Two bosons in a quartic double well, in one dimension

Two bosons (ħ = m = 1) move in the continuum on the whole line, in the potential v(x) = 0.1x⁴ − 0.4x². They have the Rydberg-dressed repulsion w(r) = 0.5/[1 + (r/2)⁶]. E is the lowest level, and E′ the second level.

Bounds, including those on v and orbital energies, are rounded outwards (lower ones down, upper ones up). Tabulated gaps come from the printed numbers.

Cutting the line at ±5 with Neumann conditions can only lower E, and v ≥ 52.500 outside. With one or two particles out there, their repulsion dropped and the rest bounded as below, the energy is at least −0.024 + 52.500 = 52.476 or 2 × 52.500 = 105.000. So a lower bound for |x| < 5 holds on the whole line, up to 52.476.

Inside the cuts, orbitals 1 to 3 have energies of at least −0.024, 0.376, 1.256. Dropping w gives E ≥ −2 × 0.024 = −0.048.

A preliminary trial state gives E ≤ 0.32. Bazley's inequality w ≥ P[P(w + c)⁻¹P]⁻¹P − c holds for any projection P and shift c > 0. If P keeps the orbital products with energy under the cutoff 0.32 + c, all others stay at or above 0.32, and a finite matrix gives the bound. For the orbitals (1,1) alone, ⟨w⟩ ≈ 0.393 would become 1/4.002 − 0.02 ≈ 0.230 at c = 0.02. The cutoff 0.34 keeps one state and gives 0.183. The final trial state's main configurations in the first eight orbitals have these uncertified weights.
orbitals | energy | in that matrix's lowest state | in the final trial state
(1,1) | −2 × 0.024 = −0.048 | 1.0000 | 0.9605
(2,2) | 2 × 0.376 = 0.752 | left out | 0.0315
(1,3) | −0.024 + 1.256 = 1.232 | left out | 0.0079
all others | – | under 0.0005 | 0.0001

Rayleigh–Ritz with walls at ±5 gives upper bounds, and gaps are relative to w's effect, 0.364.
c | cutoff | Neumann states | lower | upper | gap | time
0.02 | 0.34 | 1 | 0.18 | 0.35 | 47% | 20 ms
0.7 | 1.02 | 3 | 0.312 | 0.327 | 4.1% | 20 ms
3 | 3.32 | 8 | 0.31592 | 0.31654 | 0.17% | 20 ms
7 | 7.32 | 21 | 0.316138 | 0.316159 | 0.0058% | 20 ms
15 | 15.32 | 54 | 0.3161440 | 0.3161491 | 0.0014% | 30 ms
So 0.3161440 ≤ E ≤ 0.3161491. Even without w, the enclosures of the orbital energies would leave a gap of 2.8×10⁻⁶. The trial state has ⟨w⟩ ≈ 0.327 and largest natural occupations 1.937, 0.063, under 0.001, under 0.001.

The same method encloses the other states.
state | bound without w (inside the cuts) | main orbitals and weight | lower | upper | minus E
second level | 0.352 | (1,2), over 99% | 0.8080062 | 0.8080111 | [0.4918571, 0.4918671]
third level | 0.752 | (2,2), 91% | 1.038949 | 1.038965 | [0.7227999, 0.7228210]

Other repulsions give:
w | E | E′ − E
0.05/[1 + (r/2)⁶] | [−0.00758, −0.00757] | [0.40671, 0.40674]
0.125/[1 + (r/2)⁶] | [0.04999, 0.05000] | [0.41795, 0.41798]
0.25/[1 + (r/2)⁶] | [0.14301, 0.14302] | [0.43908, 0.43910]
0.75/[1 + (r/2)⁶] | [0.46895, 0.46897] | [0.56094, 0.56097]